Ising sawtooth chain, with J₁, J₂, J₃, J₄, J₅ and h

Each cell of an infinite sawtooth chain has spins a and b, each ±1. A prime marks a spin of the previous cell, and a double prime one of the cell before that. The energy is the sum over cells of w = J₁aa′ + J₂(ab + ab′) + J₃bb′ + J₄aa′b′ + J₅(ba′ + ab″) − h(a + b). Bound the least energy per cell, E₀, over all sequences, for (J₁, J₂, J₃, J₄, J₅, h) = (2, 4, 1, −2, −2, 2), (9, −1, 7, 3, 5, 13) and (−3, 1, 1, 3, 2, 9).

Write a cell (a, b) as U = ++, X = +−, Y = −+ or D = −−. A sequence is a walk v → v′ on 16 states, the last two cells, and w(x) is the cost of appending x. For any function u, u(v′) − u(v) telescopes, so E₀ ≥ min [w + u(v′) − u(v)] over all steps. Any cycle's mean cost is an upper bound, and the best u reaches the minimum mean cycle.

For (2, 4, 1, −2, −2, 2), no step is cheaper than appending X to UD, so E₀ ≥ −2 − 8 + 1 − 2 − 4 = −15. Howard's policy iteration chooses one step p from each state, at first the cheapest. It keeps the best cycle, reroutes the states that miss it, and solves u(v) = w − (cycle mean) + u(v′) along p. The next round takes the steps of least w + u(v′). The table gives each round's p, after rerouting, and its u.

v | w(U) | w(X) | w(Y) | w(D) | p₁ | u₁ | p₂ | u₂ | p₃ | u₃
UU | 1 | −1 | −7 | 7 | Y | 0 | Y | 8 | Y | 16/3
UX | −5 | −3 | −5 | 13 | U | −2 | Y | 10/3 | Y | 10/3
UY | 5 | −5 | −3 | 3 | X | 0 | X | 20/3 | D | 4
UD | −9 | −15 | 7 | 17 | X | −10 | X | −22/3 | X | −22/3
XU | 5 | 3 | −11 | 3 | Y | −4 | Y | 4 | Y | 4/3
XX | −1 | 1 | −9 | 9 | Y | −2 | Y | −2/3 | Y | −2/3
XY | 9 | −1 | −7 | −1 | Y | 0 | D | 0 | D | 0
XD | −5 | −11 | 3 | 13 | X | −6 | X | −10/3 | X | −10/3
YU | 1 | −1 | −7 | 7 | Y | 0 | Y | 8 | Y | 16/3
YX | −5 | −3 | −5 | 13 | U | −2 | Y | 10/3 | Y | 10/3
YY | 5 | −5 | −3 | 3 | X | 0 | X | 20/3 | D | 4
YD | −9 | −15 | 7 | 17 | X | −10 | X | −22/3 | X | −22/3
DU | 5 | 3 | −11 | 3 | Y | −4 | Y | 4 | Y | 4/3
DX | −1 | 1 | −9 | 9 | Y | −2 | Y | −2/3 | Y | −2/3
DY | 9 | −1 | −7 | −1 | Y | 0 | D | 0 | D | 0
DD | −5 | −11 | 3 | 13 | X | −6 | X | −10/3 | X | −10/3

Gaps are relative to the full range of the energy per cell, from the minimum to the maximum mean cycle, 64/3.
Round 1: repeating (XUY) gives E₀ ≤ −7. A worst step, XY → YD, gives E₀ ≥ −1 − 10 = −11, a gap of 19%.
Round 2: repeating (DXY) gives E₀ ≤ −25/3. A worst step, UY → YD, gives E₀ ≥ 3 − 22/3 − 20/3 = −11, a gap of 13%.
Round 3: repeating (DXY) gives E₀ ≤ −25/3. Take u = u₃. Then no excess Δ = w + u(v′) − u(v) + 25/3 is negative:

v | u | Δ(U) | Δ(X) | Δ(Y) | Δ(D)
UU | 16/3 | 28/3 | 16/3 | 0 | 8/3
UX | 10/3 | 4/3 | 4/3 | 0 | 44/3
UY | 4 | 44/3 | 8/3 | 16/3 | 0
UD | −22/3 | 8 | 0 | 68/3 | 88/3
XU | 4/3 | 52/3 | 40/3 | 0 | 8/3
XX | −2/3 | 28/3 | 28/3 | 0 | 44/3
XY | 0 | 68/3 | 32/3 | 16/3 | 0
XD | −10/3 | 8 | 0 | 44/3 | 64/3
YU | 16/3 | 28/3 | 16/3 | 0 | 8/3
YX | 10/3 | 4/3 | 4/3 | 0 | 44/3
YY | 4 | 44/3 | 8/3 | 16/3 | 0
YD | −22/3 | 8 | 0 | 68/3 | 88/3
DU | 4/3 | 52/3 | 40/3 | 0 | 8/3
DX | −2/3 | 28/3 | 28/3 | 0 | 44/3
DY | 0 | 68/3 | 32/3 | 16/3 | 0
DD | −10/3 | 8 | 0 | 44/3 | 64/3

Δ vanishes along YD → DX → XY → YD, which repeats (XYD), so E₀ = (3J₄ + 6J₅ + 2h − J₁ − 2J₂ − J₃)/3 = −25/3. No other cycle ties. A cheapest fault, …(XYD) XYYD (XYD)…, pays 16/3 on XY → YY. Now vary h ≥ 0 alone. As E₀ is concave, certificates at the crossings and limits (not shown) prove the whole table.

a ground state | E₀ | range
(XYD) | (2h − 29)/3 | 0 ≤ h ≤ 3
(UYX) | (−17 − 2h)/3 | 3 ≤ h ≤ 8
(U) | 5 − 2h | h ≥ 8

For (9, −1, 7, 3, 5, 13), no step is cheaper than appending U to XD, so E₀ ≥ −9 − 7 + 3 − 10 − 26 = −49.

v | w(U) | w(X) | w(Y) | w(D) | p₁ | u₁ | p₂ | u₂ | p₃ | u₃ | p₄ | u₄
UU | 1 | 5 | −3 | −3 | Y | 15 | Y | 15 | D | 16 | D | 74/5
UX | −17 | 15 | −13 | 15 | U | 25 | Y | −5 | Y | −2 | Y | 0
UY | −33 | −9 | 11 | 31 | U | 0 | U | 0 | U | 2 | U | 12/5
UD | −39 | 13 | −11 | 37 | U | 3 | Y | −3 | Y | 0 | U | −14/5
XU | −9 | −5 | 7 | 7 | U | 24 | U | 24 | X | 12 | X | 78/5
XX | −27 | 5 | −3 | 25 | U | 15 | Y | 5 | Y | 8 | U | 46/5
XY | −43 | −19 | 21 | 41 | U | −10 | U | −10 | U | −8 | U | −38/5
XD | −49 | 3 | −1 | 47 | U | −7 | U | −7 | U | −18 | U | −64/5
YU | 1 | 5 | −3 | −3 | Y | 15 | Y | 15 | D | 16 | D | 74/5
YX | −17 | 15 | −13 | 15 | U | 25 | Y | −5 | Y | −2 | Y | 0
YY | −33 | −9 | 11 | 31 | U | 0 | U | 0 | U | 2 | U | 12/5
YD | −39 | 13 | −11 | 37 | U | 3 | Y | −3 | Y | 0 | U | −14/5
DU | −9 | −5 | 7 | 7 | U | 24 | U | 24 | X | 12 | X | 78/5
DX | −27 | 5 | −3 | 25 | U | 15 | Y | 5 | Y | 8 | U | 46/5
DY | −43 | −19 | 21 | 41 | U | −10 | U | −10 | U | −8 | U | −38/5
DD | −49 | 3 | −1 | 47 | U | −7 | U | −7 | U | −18 | U | −64/5

Gaps are relative to the full range, 338/5.
Round 1: repeating (UY) gives E₀ ≤ −18. A worst step, UX → XY, gives E₀ ≥ −13 − 10 − 25 = −48, a gap of 44%.
Round 2: repeating (UY) gives E₀ ≤ −18. A worst step, XU → UX, gives E₀ ≥ −5 − 5 − 24 = −34, a gap of 24%.
Round 3: repeating (YUD) gives E₀ ≤ −19. A worst step, UD → DU, gives E₀ ≥ −39 + 12 = −27, a gap of 12%.
Round 4: repeating (YUDUX) gives E₀ ≤ −103/5. Take u = u₄. Then no excess Δ = w + u(v′) − u(v) + 103/5 is negative:

v | u | Δ(U) | Δ(X) | Δ(Y) | Δ(D)
UU | 74/5 | 108/5 | 54/5 | 26/5 | 0
UX | 0 | 96/5 | 224/5 | 0 | 114/5
UY | 12/5 | 0 | 46/5 | 158/5 | 232/5
UD | −14/5 | 0 | 228/5 | 24/5 | 238/5
XU | 78/5 | 54/5 | 0 | 72/5 | 46/5
XX | 46/5 | 0 | 128/5 | 4/5 | 118/5
XY | −38/5 | 0 | 46/5 | 258/5 | 332/5
XD | −64/5 | 0 | 228/5 | 124/5 | 338/5
YU | 74/5 | 108/5 | 54/5 | 26/5 | 0
YX | 0 | 96/5 | 224/5 | 0 | 114/5
YY | 12/5 | 0 | 46/5 | 158/5 | 232/5
YD | −14/5 | 0 | 228/5 | 24/5 | 238/5
DU | 78/5 | 54/5 | 0 | 72/5 | 46/5
DX | 46/5 | 0 | 128/5 | 4/5 | 118/5
DY | −38/5 | 0 | 46/5 | 258/5 | 332/5
DD | −64/5 | 0 | 228/5 | 124/5 | 338/5

Δ vanishes along UD → DU → UX → XY → YU → UD, which repeats (UXYUD), so E₀ = (2J₂ + J₄ − 3J₁ − 3J₃ − 6J₅ − 2h)/5 = −103/5. No other cycle ties. A cheapest fault, …(UXYUD) YUD (UXYUD)…, pays 24/5 on UD → DY. Now vary h ≥ 0 alone.

a ground state | E₀ | range
(UDY) | −19 | 0 ≤ h ≤ 9
(UXYUD) | (−77 − 2h)/5 | 9 ≤ h ≤ 52/3
(UY) | −5 − h | 52/3 ≤ h ≤ 32
(U) | 27 − 2h | h ≥ 32

For (−3, 1, 1, 3, 2, 9), no step is cheaper than appending U to XX, so E₀ ≥ −3 − 1 − 3 − 18 = −25.

v | w(U) | w(X) | w(Y) | w(D) | p₁ | u₁ | p₂ | u₂
UU | −11 | −1 | −1 | 13 | U | 0 | X | 12
UX | −21 | −7 | 5 | 23 | U | −14 | U | 0
UY | −15 | 3 | −5 | 17 | U | −4 | U | 10
UD | −13 | 9 | −11 | 15 | U | −6 | Y | 8
XU | −15 | −5 | 3 | 17 | U | −4 | X | 8
XX | −25 | −11 | 9 | 27 | U | −18 | U | −4
XY | −19 | −1 | −1 | 21 | U | −8 | U | 6
XD | −17 | 5 | −7 | 19 | U | −10 | U | 4
YU | −11 | −1 | −1 | 13 | U | 0 | X | 12
YX | −21 | −7 | 5 | 23 | U | −14 | U | 0
YY | −15 | 3 | −5 | 17 | U | −4 | U | 10
YD | −13 | 9 | −11 | 15 | U | −6 | Y | 8
DU | −15 | −5 | 3 | 17 | U | −4 | X | 8
DX | −25 | −11 | 9 | 27 | U | −18 | U | −4
DY | −19 | −1 | −1 | 21 | U | −8 | U | 6
DD | −17 | 5 | −7 | 19 | U | −10 | U | 4

Gaps are relative to the full range, 32.
Round 1: repeating (U) gives E₀ ≤ −11. A worst step, UU → UX, gives E₀ ≥ −1 − 14 = −15, a gap of 13%.
Round 2: repeating (UX) gives E₀ ≤ −13. Take u = u₂. Then no excess Δ = w + u(v′) − u(v) + 13 is negative:

v | u | Δ(U) | Δ(X) | Δ(Y) | Δ(D)
UU | 12 | 2 | 0 | 10 | 22
UX | 0 | 0 | 2 | 24 | 40
UY | 10 | 0 | 6 | 8 | 28
UD | 8 | 0 | 10 | 0 | 24
XU | 8 | 2 | 0 | 18 | 30
XX | −4 | 0 | 2 | 32 | 48
XY | 6 | 0 | 6 | 16 | 36
XD | 4 | 0 | 10 | 8 | 32
YU | 12 | 2 | 0 | 10 | 22
YX | 0 | 0 | 2 | 24 | 40
YY | 10 | 0 | 6 | 8 | 28
YD | 8 | 0 | 10 | 0 | 24
DU | 8 | 2 | 0 | 18 | 30
DX | −4 | 0 | 2 | 32 | 48
DY | 6 | 0 | 6 | 16 | 36
DD | 4 | 0 | 10 | 8 | 32

Δ vanishes along UX → XU → UX, which repeats (UX), so E₀ = J₁ − J₃ − h = −13. No other cycle ties. A cheapest fault, …(UX) UUX (UX)…, pays 2 on XU → UU. Now vary J₂ alone.

a ground state | E₀ | range
(U) | 2J₂ − 13 | J₂ ≤ 0
(UX) | −13 | 0 ≤ J₂ ≤ 2
(X) | −9 − 2J₂ | J₂ ≥ 2